Adsorbed layer on the square lattice, with a hard core, V₄ and V₆

The infinite square lattice consists of the integer points (x, y), with metric R² = x² + y². Each site has an occupation n = 0 or 1, and H = Σ V nᵢnⱼ, counting each pair once, with couplings labelled by symmetry class. No two particles may form a pair of class 1, 2 or 3. The particles model adatoms on the hollow sites of an fcc(100) face, ignoring any lower symmetry of the substrate.

class | R² | example | pairs per site
1 | 1 | (0,0) to (1,0) | 2
2 | 2 | (0,0) to (1,1) | 2
3 | 4 | (0,0) to (2,0) | 2
4 | 5 | (0,0) to (2,1) | 4
6 | 9 | (0,0) to (3,0) | 2

Bound the least energy per site E₀ at each coverage θ from 0 to close packing, for (V₄, V₆) = (10, 3), (6, −1) and (3, −2).

With spatial averages θ = ⟨n⟩ and P = ⟨nᵢnⱼ⟩, the energy per site is E = 4V₄P₄ + 2V₆P₆. An inequality that holds in every state of a small cluster can be averaged over all the cluster's symmetry images. That makes it a linear constraint on these moments in any configuration, periodic or not. Below, a, b, c, … are the values on a cluster's sites, in order, and brackets give the classes of their pairs. Coexisting domains of two structures attain the chord between their points (θ, E). Kanamori's method proves a chord to be E₀ by writing E minus the chord as a sum of nonnegative terms.

For (10, 3), E = 40P₄ + 6P₆. A search of periodic cells suggests these structures, with moments (θ, P₄, P₆):
I: the empty lattice; (0, 0, 0); E = 0
II: particles only at (0,0), with periods (2,2), (2,−2) (8-site 2√2×2√2 cell); (1/8, 0, 0); E = 0
III: particles only where 2x − y ≡ 0 mod 6 (6-site cell); (1/6, 1/24, 1/12); E = 13/6
IV: particles only where 2x − y ≡ 0 mod 5 (5-site √5×√5 cell); (1/5, 1/10, 0); E = 4

Chord I–II is exact, as E = 40P₄ + 6P₆ ≥ 0.
On the 8-site cluster a (0,−1), b (1,−1), c (−1,0), d (0,0), e (1,0), f (2,0), g (0,1), k (1,1) [ab, ac, ad, ae, ag, bd, be, bf, bk, cd, ce, cg, de, df, dg, dk, ef, eg, ek, fk, gk excluded; af, ak, bc, bg, ck, fg in class 4; cf in 6], the integer N = a+b+c+d+e+f+g+k has ⟨N⟩ = 8θ and ⟨N²⟩ = 8θ + 12P₄ + 2P₆, so (N−1)(N−2) ≥ 0 gives L₁ = 1 − 8θ + 6P₄ + P₆ ≥ 0.
On the 10-site cluster a (−1,0), b (0,0), c (1,0), d (2,0), e (−1,1), f (0,1), g (1,1), k (2,1), l (0,2), m (1,2), add these lines, whose means follow the arrows:
  −(b + c + e + f + g + k + l + m) → −8θ
  al + bk + bm + ce + cl + dm + em + kl → 8P₄
  ek − ad → 0, in class 6
Over 31 allowed states the least sum is −1, so L₂ = 1 − 8θ + 8P₄ ≥ 0.
Chord II–III is exact, as E − (52θ − 13/2) = 6L₁ + (1/2)L₂ ≥ 0.
On a (0,−1), b (−2,0), c (1,0), d (0,1) [ac, ad, cd excluded; ab, bd in 4; bc in 6], N = a−b+c+d has ⟨N⟩ = 2θ and ⟨N²⟩ = 4θ − 4P₄ − 2P₆, so N(N−1) ≥ 0 gives L₃ = θ − 2P₄ − P₆ ≥ 0.
Chord III–IV is exact, as E − (55θ − 7) = 7L₁ + L₃ ≥ 0.
Also 1/5 − θ = (1/5)L₁ + (3/5)L₃ + (2/5)P₆, so IV is close-packed.

So at chemical potential μ the ground state has θ = 1/8 for 0 < μ < 52 and θ = 1/6 for 52 < μ < 55. A linear program at fixed θ also bounds E₀, starting from the range that the one-site moment leaves each term alone (Fréchet's inequalities). The table gives its bound at the θ of II, III and IV as larger clusters are admitted, and the worst gap there, relative to |E| = 4 of IV.

θ | 1/8 | 1/6 | 1/5 | gap
each term alone (Fréchet) | 0 | 0 | 0 | 100%
plus L on ≤ 4 sites | 0 | 0 | 0 | 100%
plus L on ≤ 8 sites | 0 | 13/6 | 4 | 0
plus L on ≤ 10 sites | 0 | 13/6 | 4 | 0

For (6, −1), E = 24P₄ − 2P₆. The candidates are:
I: θ = 0, E = 0
V: particles only at (0,0), with periods (3,0), (0,3) (9-site 3×3 cell); (1/9, 0, 1/9); E = −2/9
II: θ = 1/8, E = 0
III: θ = 1/6, E = 5/6
IV: θ = 1/5, E = 12/5

Chord I–V is exact, as E + 2θ = 2L₃ + 28P₄ ≥ 0.
On a (−1,0), b (0,0), c (1,0), d (2,0), e (−1,1), f (0,1), g (1,1), k (2,1), l (0,2), m (1,2), o (2,2), add:
  a − (b + c + e + f + g + k + l + m + o) → −8θ
  2dm + al + bk + bm + ce + cl + co + em + fo + kl − ag → 10P₄
  ek − 2ad → −P₆
  bo − am → 0, in a further class 5, with R² = 8
  eo − ak → 0, in a further class 7, with R² = 10
Over 38 allowed states the least sum is −1, so L₄ = 1 − 8θ + 10P₄ − P₆ ≥ 0.
Chord V–II is exact, as E − (16θ − 2) = 2L₄ + 4P₄ ≥ 0.
Chord II–III is exact, as E − (20θ − 5/2) = (1/2)L₂ + 2L₄ ≥ 0.
Chord III–IV is exact, as E − (47θ − 7) = 7L₁ + 9L₃ ≥ 0.
So θ = 1/9 for −2 < μ < 16, θ = 1/8 for 16 < μ < 20 and θ = 1/6 for 20 < μ < 47. At θ = 1/5 the linear program's bound, with Fréchet's inequalities always kept, drops from 12/5 to 17/10 without L₁ and 3/2 without L₃. No other single L matters there.

For (3, −2), E = 12P₄ − 4P₆. The candidates are:
I: θ = 0, E = 0
V: θ = 1/9, E = −4/9
III: θ = 1/6, E = 1/6
IV: θ = 1/5, E = 6/5

Chord I–V is exact, as E + 4θ = 4L₃ + 20P₄ ≥ 0.
Chord V–III is exact, as E − (11θ − 5/3) = (7/3)L₃ + (5/3)L₄ ≥ 0.
Chord III–IV is exact, as E − (31θ − 5) = 5L₁ + 9L₃ ≥ 0.
So θ = 1/9 for −4 < μ < 11 and θ = 1/6 for 11 < μ < 31. At θ = 1/5 the linear program's bound drops from 6/5 to 7/10 without L₁ and 4/25 without L₃. No other single L matters there.

The searches whose results were kept took 0.1 s, with candidate clusters and inequalities already listed.